Casimir bounds for spins 1 and 3/2 on a pair of butterflies linked at the bodies

Sites 1, 3, 4, 6, 7, 8 have spin s = 3/2; sites 2, 5 have spin s = 1. H = Σ J Sᵢ·Sⱼ over 12 bonds:
J = 3 on 1–3, 1–4, 6–7, 6–8
J = 1 on 1–2, 1–5, 2–3, 2–4, 2–6, 5–6, 5–7, 5–8
Bound E₀, the lowest of its 36,864 energies, by splitting H into solvable pieces.

Bounds are rounded outwards (lower ones down, upper ones up). Gaps, the slack and its shares come from the printed numbers.

If H is a sum of pieces, E₀ is at least the sum of their lowest eigenvalues. S(A) sums the spins on the sites A, so S(A)² = Σ s(s+1) + 2Σ Sᵢ·Sⱼ. Two such spins of sizes a and b, coupled to c (written a ⊗ b → c), have S(A)·S(B) = [c(c+1) − a(a+1) − b(b+1)]/2. Images are under the 8 symmetries generated by (7 8), (3 4) and (1 6)(2 5)(3 7)(4 8).

Minimizing each bond, E₀ ≥ −8×1×(3/2 + 1) − 4×3×(3/2)×(3/2 + 1) = −65. That would need S₁·S(2,3,4,5) = −2×2.5 − 2×3.75 = −12.5, below its minimum −9.

A star is a site with some of its neighbours. A linear program shares the couplings among stars:
  S₂·S(1,3,4,6) ≥ −1×(6 + 1) = −7; likewise S₅·S(1,6,7,8)
  3 S₁·S(3,4) ≥ −3×(3/2)×(3 + 1) = −18; likewise S₆·S(7,8)
So E₀ ≥ −2×7 − 2×18 = −50. No weights do better: ⟨Sᵢ·Sⱼ⟩ = −1.5 on 1–2, 1–5, 2–6, 5–6; −3 on 1–3, 1–4, 6–7, 6–8; −2 on 2–3, 2–4, 5–7, 5–8 obeys all such inequalities at this energy. But it makes S(1,2,3)² = 9.5 + 2×(−1.5 − 3 − 2) = −3.5, below its minimum 0.

Adding triangles:
  0.5 S₁·S(3,4,5) ≥ −0.5×(3/2)×(4 + 1) = −3.75; likewise S₆·S(2,7,8)
  0.5 S₂·S(3,4,6) ≥ −0.5×1×(9/2 + 1) = −2.75; likewise S₅·S(1,7,8)
  2 S₁·S(3,4) ≥ −2×(3/2)×(3 + 1) = −12; likewise S₆·S(7,8)
  0.25 S(1,2,3)² ≥ 0; likewise S(1,2,4)², S(5,6,7)² and S(5,6,8)²
Pairs in several pieces get their full J: 2×0.5 = 1 on 1–2, 1–5, 2–3; 2 + 2×0.5 = 3 on 1–3 (and pairs equivalent by symmetry). Subtract the squares' s(s+1) terms, 2×3.75 + 1×2 = 9.5. So E₀ ≥ −2×3.75 − 2×2.75 − 2×12 − 9.5 = −46.5. Bicliques such as S(1,2)·S(3,4) gain nothing.

S(A)², S(B)² and S(A)·S(B) commute, so mixed pieces are solvable too, bonded or not:
  S₁·S(3,4,5) ≥ −(3/2)×(4 + 1) = −7.5; likewise S₆·S(2,7,8)
  S(1,2)·S(3,4) + 0.5 S(1,2)² is least at 5/2 ⊗ 3 → 1/2: (−10) + 0.5×8.75 = −5.625 [2 images]
  S₁·S(3,4) ≥ −(3/2)×(3 + 1) = −6; likewise S₆·S(7,8)
Pairs in several pieces get their full J: 3×1 = 3 on 1–3 (and pairs equivalent by symmetry). Subtract the squares' s(s+1) terms, 1×3.75 + 1×2 = 5.75. So E₀ ≥ −2×7.5 − 2×5.625 − 2×6 − 5.75 = −44.

Any state's mean energy bounds E₀ from above. A collinear state with 3, 4, 5, 6 down frustrates 1–2, 5–6 and gives −4×6.75 − 6×1.5 + 2×1.5 = −33. In a coupled state Sᵢ acts as gᵢS(A) (projection theorem), with g = 1 at first. Joining A to B adds the energy K times the product S(A)·S(B), where K = Σ J gᵢgⱼ over the bonds between them:
  Align S(1,2) to 5/2: g = 2/5 for s = 1 and 3/5 for s = 3/2, inner bonds 1×1.5 = 1.5.
  Align S(3,4) to 3: g = 1/2.
  Align S(5,6) to 5/2: g = 2/5 for s = 1 and 3/5 for s = 3/2, inner bonds 1×1.5 = 1.5.
  Align S(7,8) to 3: g = 1/2.
  S(1,2) with S(3,4), 5/2 ⊗ 3 → 1/2: product (0.75 − 8.75 − 12)/2 = −10, K = 2×3×(1/2)×(3/5) + 2×1×(2/5)×(1/2) = 2.2, energy −22; g scales by (8.75 − 10)/0.75 = −5/3 and 8/3.
  S(1,2,3,4) with S(7,8), 1/2 ⊗ 3 → 5/2: product (8.75 − 0.75 − 12)/2 = −2, K = 0, energy 0; g scales by (0.75 − 2)/8.75 = −1/7 and 8/7.
  S(1,2,3,4,7,8) with S(5,6), 5/2 ⊗ 5/2 → 0: product (0 − 8.75 − 8.75)/2 = −8.75, K = 1×(1/7)×(2/5) + 1×(2/21)×(3/5) + 2×1×(2/5)×(4/7) + 2×3×(4/7)×(3/5) = 92/35, energy −23.
So E₀ ≤ 2×1.5 − 22 − 23 = −42, with S = 0.

method | certified E₀ | relative gap to −42.876
12 bonds | ≥ −65.000 | 52%
+ 48 stars | ≥ −50.000 | 17%
+ 4 triangles | ≥ −46.500 | 8.5%
+ 3 bicliques | ≥ −46.500 | 8.5%
6 pieces as above | ≥ −44.000 | 2.6%
SDP, ⟨O†O⟩ ≥ 0 for O linear in the spins (10 moments, <0.1 s) | ≥ −55.955 | 31%
SDP, O quadratic (109 moments, 0.1 s) | ≥ −42.911 | 0.082%
collinear | ≤ −33.000 | 23%
coupled | ≤ −42.000 | 2.0%
diagonalization (blocks ≤ 946, 0.8 s) | −42.877 to −42.876 | 0

Uncertified ⟨Sᵢ·Sⱼ⟩, averaged over images, in the ground state (coupled state in brackets): 1.47 (1.50) on 1–2, −2.97 (−3.00) on 1–3, −1.26 (−0.50) on 1–5, −1.92 (−2.00) on 2–3. The last split's slack, −42.876 + 44 = 1.124, divides among its pieces by how far their means in that state (from unrounded correlations) exceed their minima:
piece | mean | minimum | share with images
S₁·S(3,4,5) | −7.195 | −7.5 | 54%
S(1,2)·S(3,4) + 0.5 S(1,2)² | −5.436 | −5.625 | 34%
S₁·S(3,4) | −5.932 | −6 | 12%

Diagonalization finds S = 0 for the ground state. It puts other total spins, led by 1, above −42.426, so at least 0.45 higher.